The bottom of a frustrated band on an infinite decorated chain of three sites per cell

The operator cᵢ† puts a particle on site i. H is the sum of h over all shifts of the site numbers by multiples of 3. Enclose the lowest one-particle energy E₀ for
  (a) h = (−c₁†c₂ + c₁†c₃ + 2c₂†c₃ + c₂†c₄ − c₃†c₆ + h.c.) + 2c₃†c₃
  (b) h = (c₁†c₂ − 2c₁†c₃ − c₂†c₃ − c₂†c₄ − c₃†c₆ + h.c.) − c₂†c₂ + 2c₃†c₃
  (c) h = (2c₁†c₂ − 2c₁†c₃ − 2c₂†c₃ + 2c₂†c₄ + c₃†c₆ + h.c.) + c₁†c₁ + c₂†c₂
  (d) h = (2c₁†c₂ − c₁†c₃ − c₂†c₃ + c₂†c₄ + 2c₃†c₆ + h.c.) − c₁†c₁ − c₂†c₂ − c₃†c₃

Bounds are rounded outwards (lower ones down, upper ones up). Percentages come from the rounded numbers as printed.

(a) For amplitudes that gain a phase z = exp(ik) per cell, H becomes
  [0, −1 + z⁻¹, 1]
  [−1 + z, 0, 2]
  [1, 2, 2 − z − z⁻¹]
Making every hopping negative can only lower E₀, as replacing ψ by |ψ| shows. The least ratio Hψ/ψ of any positive ψ is then a lower bound (Barta). With all hoppings negative and z = 1, (5, 6, 5) goes to (−17, −20, −17), so E₀ ≥ −17/5 = −3.4.

With the true signs, and x = cos k in [−1, 1], the leading minors of H + 2.7 are
  2.7
  2x + 5.29 ≥ 3.29, least at x = −1
  −4x² + 2.82x + 7.363 ≥ 0.543, least at x = −1
The last is never negative and the others are positive, so by Sylvester's criterion E₀ ≥ −2.7. But det(H + 2.6) = −4x² + 3.68x + 4.896 is −2.784 at x = −1, so a level lies below −2.6.

Hence −2.7 ≤ E₀ ≤ −2.6, a gap of 3.1% of the upper bound's depth below the spectrum's mean (at 2/3). Numerically (uncertified) E₀ ≈ −2.6842, so the upper bound has 84% of the slack.

(b) Now H(z) is
  [0, 1 − z⁻¹, −2]
  [1 − z, −1, −1]
  [−2, −1, 2 − z − z⁻¹]
With all hoppings negative and z = 1, (5, 5, 4) goes to (−18, −19, −15), so E₀ ≥ −19/5 = −3.8.

With the true signs, the leading minors of H + 2.6 are
  2.6
  2x + 2.16 ≥ 0.16, least at x = −1
  −4x² + 0.88x + 4.936 ≥ 0.056, least at x = −1
So E₀ ≥ −2.6. But det(H + 2.5) = −4x² + 1.5x + 3.375 is −2.125 at x = −1, so a level lies below −2.5.

Hence −2.6 ≤ E₀ ≤ −2.5, a gap of 3.5% of the upper bound's depth below the spectrum's mean (at 1/3). Numerically E₀ ≈ −2.5975, so the upper bound has 98% of the slack.

(c) Now H(z) is
  [1, 2 + 2z⁻¹, −2]
  [2 + 2z, 1, −2]
  [−2, −2, z + z⁻¹]
With all hoppings negative and z = 1, (5, 5, 6) goes to (−27, −27, −32), so E₀ ≥ −27/5 = −5.4.

With the true signs, the leading minors of H + 3.8 are
  4.8
  −8x + 15.04 ≥ 7.04, least at x = 1
  −16x² + 15.68x + 34.752 ≥ 3.072, least at x = −1
So E₀ ≥ −3.8. But det(H + 3.7) = −16x² + 14.58x + 30.533 is −0.047 at x = −1, so a level lies below −3.7.

Hence −3.8 ≤ E₀ ≤ −3.7, a gap of 2.3% of the upper bound's depth below the spectrum's mean (at 2/3). Numerically E₀ ≈ −3.7016, so the lower bound has 98% of the slack.

(d) Now H(z) is
  [−1, 2 + z⁻¹, −1]
  [2 + z, −1, −1]
  [−1, −1, −1 + 2z + 2z⁻¹]
With all hoppings negative and z = 1, (1, 1, 2) goes to (−6, −6, −12), so E₀ ≥ −6.

With the true signs, the leading minors of H + 5.4 are
  4.4
  −4x + 14.36 ≥ 10.36, least at x = 1
  −16x² + 41.84x + 58.384 ≥ 0.544, least at x = −1
So E₀ ≥ −5.4. But det(H + 5.3) = −16x² + 38.76x + 53.407 is −1.353 at x = −1, so a level lies below −5.3.

Hence −5.4 ≤ E₀ ≤ −5.3, a gap of 2.3% of the upper bound's depth below the spectrum's mean (at −1). Numerically E₀ ≈ −5.3723, so the upper bound has 72% of the slack.